Two-sided bounds on the π ionization energies of 2-borylpyrrole

2-Borylpyrrole, C₄H₆BN, is the planar ring NH–C(BH₂)–CH–CH–CH, numbered 1 to 5 in that order, with B6 on C2. The ring atoms lie on a circle in the yz plane, with z pointing from its centre to N1 and numbers increasing from +z towards +y, and outside bonds are radial (120° angles within substituents). It has N1–C2 = 1.39, C2–C3 = 1.41, C3–C4 = 1.41, C4–C5 = 1.40, C5–N1 = 1.35, C2–B6 = 1.51, N–H = 1.01, B–H = 1.19 and C–H = 1.09 Å. Ĥ is the Coulomb Hamiltonian of 6 π electrons (36 more are frozen) in 6 orbitals: π₁² π₂² π₃² of Hartree–Fock (RHF) in cc-pVDZ, and the 3 virtual π combinations closest to the STO-3G space. Its rounded integrals define a finite-basis problem, not the continuum one. Energies are in eV, with totals counted from E(RHF) = −234.097 Eh. The Fock levels are π₁ −15.57 (48% on N1), π₂ −9.66 (35% on C3), π₃ −8.31 (38% on C2), π₄ 4.70 (53% on B6), π₅ 8.92 (34% each on C4 and C5) and π₆ 10.96 (36% on C2). Percentages are uncertified weights of orbitals on atoms and, below, of vectors in excitations i → a of the RHF determinant (only the largest are listed).

ψ is the lowest of 175 ¹A′ states (in Cs). Bound the vertical ionization energies I₁ ≤ I₂ ≤ …, counted within each symmetry, to ²A″ states of C₄H₆BN⁺ in the same orbitals, with trial spaces of up to n + 1 holes and n particles (1h, 2h1p, …) and sharp floors under higher levels. Bounds are rounded outwards. Widths are taken from the printed bounds; other table entries, intermediate steps and diagnostics use unrounded values.

As exceptions, the intervals for I + ε and comparisons between bounds come from the printed numbers. In the tables, the Ritz value θ₁ is an upper bound, and so is rounded up.

A converged Temple bound fixes ψ's energy at −1.2667. Counted from there, Ritz values θ_j are upper bounds on I_j. Let W be the Gram matrix of their residuals, with W₁₁ = σ₁². Let β_m be level m + 1, rounded down after an untimed diagonalization and proved by a Cholesky factorization, so that I_(m+1) ≥ β_m. If θ_m < β_m, the eigenvalues of the m×m matrix θ_j δ_jk − W_jk/√((β_m − θ_j)(β_m − θ_k)) are lower bounds on I₁ to I_m (Lehmann; Temple for m = 1).

²A″ has 210 states, beginning with 91% π₃ hole, 88% π₂ hole, 54% π₁ hole and 39% π₂ π₃ → π₄, and β₁ = 9.14, β₂ = 13.14 and β₃ = 15.72. The bare π₃ hole has θ = 8.314 + 1.267, and 34% of its variance is from 2h1p terms; its largest part is 10% π₂² π₃ → π₅². At 3h2p, θ₁ = 8.254, θ₂ = 9.201, W₁₁ = 1.857, W₂₂ = 2.181 and |W₁₂| = 0.004061. Temple gives I₁ ≥ 8.254 − 1.857/(9.14 − 8.254) ≈ 6.15. For m = 2 the diagonal is 8.254 − 1.857/4.886 = 7.87 and 9.201 − 2.181/3.939 = 8.65, and the coupling 0.004061/√(4.886×3.939) = 0.000926, so I₁ ≥ 7.87 and I₂ ≥ 8.64.
space | size | ms | θ₁ | σ₁ | I₁ ≥ (m = 1) | I₁ ≥ (m = 2) | I₁ ≥ (m = 3) | I₂ without β₁ | I₃ without β₂
1h | 3 | 1 | 9.59 | 5.07 | – | −3.28 | – | [2.37, 10.93] | ≤ 16.84
2h1p | 30 | 1 | 8.98 | 4.28 | −104 | 3.50 | 0.04 | [6.22, 10.03] | [6.60, 14.31]
3h2p | 105 | 2 | 8.26 | 1.36 | 6.15 | 7.87 | 8.00 | [8.84, 9.21] | [11.70, 13.28]
4h3p | 180 | 5 | 8.211 | 0.641 | 7.768 | 8.127 | 8.155 | [9.069, 9.151] | [12.82, 13.18]
5h4p | 207 | 5 | 8.2031 | 0.0842 | 8.1954 | 8.2015 | 8.2020 | [9.1401, 9.1403] | [13.1472, 13.1476]
At 2h1p, m = 2 is 21 times as tight as Temple.

The best bounds, including those from β, compare with Koopmans' theorem (ε is the Fock level, as rounded) as follows, for the distinct tabulated levels enclosed to within 2 eV:
state | largest part | I | width/I | Koopmans' −ε | I + ε
1 ²A″ | 91% π₃ hole | [8.2020, 8.2031] | 0.013% | 8.31 | [−0.1080, −0.1069]
2 ²A″ | 88% π₂ hole | [9.1401, 9.1403] | 0.0022% | 9.66 | [−0.5199, −0.5197]
3 ²A″ | 54% π₁ hole | [13.1472, 13.1476] | 0.0030% | 15.57 | [−2.4228, −2.4224]